Is there a bond in the 3dπ state of an electron and the charges 0.8 and 0.6?

An electron in ℝ³ has H = −½Δ − 0.8/r_A − 0.6/r_B in atomic units, with A and B fixed R apart. In ξ = (r_A+r_B)/R and η = (r_B−r_A)/R, the level that becomes 3d in the united atom, 3dπ, has axial angular momentum m = 1, no node in ξ and one node in η. With its energy E(R), does W = E + 0.48/R have a well, or dip under its limit at infinite R?

Bounds are rounded outwards (lower ones down, upper ones up), with the well's depth rounded down and distances after "good to" up. The percentage comes from the printed numbers.

2pπ and 3dπ never cross, so at large R they end at −2/25 (n = 2 on A) and −9/200 (n = 2 on B), 3dπ with parabolic numbers n₁ = 0, n₂ = 0. There W ≈ −0.04500 − 8/(25R) + 40/(3R³) (uncertified), which attracts at long range through the charges 0.8 and −0.4 of the fragments.

With E = −2p²/R², 2r_Ar_B(H−E) is the sum of X = −∂(ξ²−1)∂ + 1/(ξ²−1) + p²(ξ²−1) − 1.4Rξ on ξ > 1 and Y = −∂(1−η²)∂ + 1/(1−η²) + p²(1−η²) − 0.2Rη on |η| < 1. X's lowest eigenvalue α and Y's second β grow with p and cancel at the level, so 3dπ lies above a trial energy exactly when α + β > 0 there. On Laguerre and Legendre series, X and Y are diagonal plus a sum of squares. Dropping the squares beyond a cut gives exact floors under α and β, and zeroing the coefficients beyond it gives ceilings.
An uncertified scan of the curve suggests three distances, and their energies the trial value W = −0.0642, where p² = 0.24R + 0.0321R²:
R = 12, p² ≈ 7.5024: α ≥ −10.38 and β ≥ 10.46, so α + β ≥ 0.08.
R = 14, p² ≈ 9.6516: α ≤ −11.88 and β ≤ 11.85, so α + β ≤ −0.03.
R = 16, p² ≈ 12.058: α ≥ −13.36 and β ≥ 13.41, so α + β ≥ 0.05.
So W is under −0.0642 at 14 but above it at 12 and 16, and has a minimum between. Shorter cuts at N Laguerre and L Legendre terms show how many that takes:
N | L | W(12) ≥ | W(14) ≤ | W(16) ≥ | well? | time
2 | 3 | −0.08376 | −0.06259 | −0.09913 | undecided | 4 ms
2 | 5 | −0.06405 | −0.06439 | −0.06514 | undecided | 4 ms
2 | 7 | −0.06359 | −0.06442 | −0.06400 | yes | 4 ms
3 | 7 | −0.06352 | −0.06444 | −0.06393 | yes | 4 ms

Closer triples narrow it. W(14) is at least 1.1×10⁻⁵ under W(13.8) and 3.1×10⁻⁶ under W(14.2). W(14.06) is at least 2.6×10⁻⁸ under W(14.04) and 1.1×10⁻⁷ under W(14.08). So a minimum lies within 0.02 of 14.06, where W ≤ −0.06444.

Here are more enclosures along 3dπ. The kinetic energy T, and W's slope, which the virial theorem gives as −(W+T)/R from unrounded values, are uncertified.
R | E | W + 9/200 | T | slope
8.4 | [−0.1106, −0.1105] | [−0.0085, −0.0083] | 0.0984 | −0.0054
11 | [−0.1058, −0.1057] | [−0.0172, −0.0170] | 0.0819 | −0.0018
14 | [−0.0988, −0.0987] | [−0.0196, −0.0194] | 0.0647 | −2×10⁻⁵
18 | [−0.0894, −0.0893] | [−0.0178, −0.0176] | 0.0504 | 0.00068
22 | [−0.0818, −0.0817] | [−0.0150, −0.0148] | 0.0449 | 0.00068
35 | [−0.0679, −0.0678] | [−0.0092, −0.0090] | 0.0448 | 0.00027
50 | [−0.0610, −0.0609] | [−0.0064, −0.0063] | 0.0450 | 0.00013

To cover the gaps between these points, note that the product RE falls as R grows, with slope −T. So a floor under E at R keeps W ≥ −0.08 inwards as far as (RE + 0.48)/(−0.08):
E(50) ≥ −0.061 gives RW ≥ −2.57, good to 33.
E(33) ≥ −0.0693 gives RW ≥ −1.8069, good to 23.
E(23) ≥ −0.0801 gives RW ≥ −1.3623, good to 17.1.
E(17.1) ≥ −0.0914 gives RW ≥ −1.08294, good to 13.6.
E(13.6) ≥ −0.0997 gives RW ≥ −0.87592, good to 11.
E(11) ≥ −0.106 gives RW ≥ −0.686, good to 8.6.
E(8.6) ≥ −0.111 gives RW ≥ −0.4746, good to 6.
E(6) ≥ −0.113 gives RW ≥ −0.198, good to 2.5.
E(2.5) ≥ −0.111 gives RW ≥ 0.2025, good to 0.
That is 9 steps. W ≥ −0.068 takes 19 steps (90 ms). W ≥ −0.065 takes 50 steps (0.3 s).

So the least W for R ≤ 50 is in [−0.065, −0.06444], a gap of 2.9% of the depth 0.0194 that comes next. 3dπ is bound by at least 0.0194 hartree (0.52 eV) against −9/200. Multiplying both charges by t, at R/t, multiplies E by t² and the repulsion by t³, so it stays bound for t < 1 + 0.0194×14.06/0.48, which is at least 1.56.